Six quantum particles joined as a network of 11 bonds: bounds from springs

Six distinguishable particles of mass 1, except that numbers 1 and 4 have mass 10, move in the two-dimensional continuum at zero total momentum. They are bonded along 12, 14, 16, 23, 25, 26, 34, 35, 36, 45, 56, and H = Σpᵢ²/2mᵢ + Σ_bonds v(r), with ħ = 1. Bound the ground-state energy E for v = −1/r and v = r.

Bounds are rounded outwards (lower ones down, upper ones up), and the constants in their formulas in the safe direction. Percentages come from the printed numbers.

If the kinetic energy is at least Σap², with each p conjugate to its bond, then E is at least the sum of the lowest levels e(a) of ap² + v. The naive split divides each particle's 1/2m equally among its bonds. Any springs kr²/2 on the bonds give a split that wastes nothing: if their ground state has ⟨r²⟩ = D on a bond, then a = kD²/2 and p = Σₗ⟨rₗ·r⟩pₗ/⟨r²⟩ (optimized Hall–Post). In the tables D, a and e are rounded down in turn, and sums count each bond of a row. For k = 1 the normal modes' z = ω² solve (5z − 6)(z − 5)²(5z² − 27z + 9) = 0, and are 0.357, 1.20, 5, 5, 5.04, so Σω = ΣD ≈ 8.41.
bonds | naive a | D | a
12, 16, 34, 45 | 1/60 + 1/8 = 17/120 | 0.66852 | 0.22345
14 | 1/60 + 1/60 = 1/30 | 0.33250 | 0.05527
23, 25, 36, 56 | 1/8 + 1/8 = 1/4 | 0.90380 | 0.40842
26, 35 | 1/8 + 1/8 = 1/4 | 0.89442 | 0.39999

For v = −1/r, scaling gives e(a) = −1/a. The best springs obey k ∝ 1/D^(3/2), solved by iteration (0.05 s) and rounded.
bond | naive e | e at k = 1 | tuned k | D | a | e
12 (×4) | −7.059 | −4.476 | 0.049 | 3.2868 | 0.2646 | −3.780
14 | −30.000 | −18.093 | 1 | 0.4390 | 0.0963 | −10.385
23 (×4) | −4.000 | −2.449 | 0.024 | 5.2689 | 0.3331 | −3.003
26 (×2) | −4.000 | −2.501 | 0.024 | 5.2522 | 0.3310 | −3.022
Summing over bonds gives E ≥ −82.236 (naive), −50.795 (k = 1) and −43.561 (tuned k). Parabolas α + 140 kr²/2 that touch v lie above it, so envelope theory gives Σα + Σω ≤ −32.669 + 1.842 × √140, and E ≤ −10.874. A Gaussian with variances sD has ⟨H⟩ ≤ 0.46032/s − 7.9343/√s, so E ≤ −34.189 at s = 0.0135. Write it as exp(−ρ²/4s). Any function of this hyperradius ρ sees at most −0.18413∇² − 23.152/ρ in 10 dimensions, the operator that reproduces those terms, so E ≤ −35.939. A sum of 50 Gaussians reaches −39.497 (9.4 s).
Thus −43.561 ≤ E ≤ −39.497. Relative to the best upper bound, the three splits fall short by 108%, 29% and 10%, and the envelope misses by 72%. Tuning the springs closes 64% of the gap left at k = 1.

For v = r, scaling gives e(a) ≥ 1.73721 a^(1/3). The best springs obey k ∝ 1/√D, solved by iteration (0.06 s) and rounded.
bond | naive e | e at k = 1 | tuned k | D | a | e
12 (×4) | 0.905 | 1.05417 | 0.66 | 0.84293 | 0.23447 | 1.07122
14 | 0.559 | 0.66173 | 1 | 0.36311 | 0.06592 | 0.70176
23 (×4) | 1.094 | 1.28890 | 0.55 | 1.19543 | 0.39298 | 1.27245
26 (×2) | 1.094 | 1.27997 | 0.55 | 1.18262 | 0.38461 | 1.26335
Summing over bonds gives E ≥ 10.743 (naive), 12.59395 (k = 1) and 12.60314 (tuned k). Parabolas α + 1.97 kr²/2 that touch v lie above it, so envelope theory gives Σα + Σω ≤ 4.561 + 6.520 × √1.97, and E ≤ 13.713. A Gaussian with variances sD has ⟨H⟩ ≤ 1.62983/s + 13.5653 √s, so E ≤ 12.651 at s = 0.387. Functions of its hyperradius see at most −0.651932∇² + 4.39814 ρ in 10 dimensions, so E ≤ 12.637. A sum of 50 Gaussians reaches 12.626 (13 s).
Thus 12.60314 ≤ E ≤ 12.626. Relative to the best upper bound, the three splits fall short by 15%, 0.25% and 0.18%, and the envelope misses by 8.6%. Tuning the springs closes 29% of the gap left at k = 1.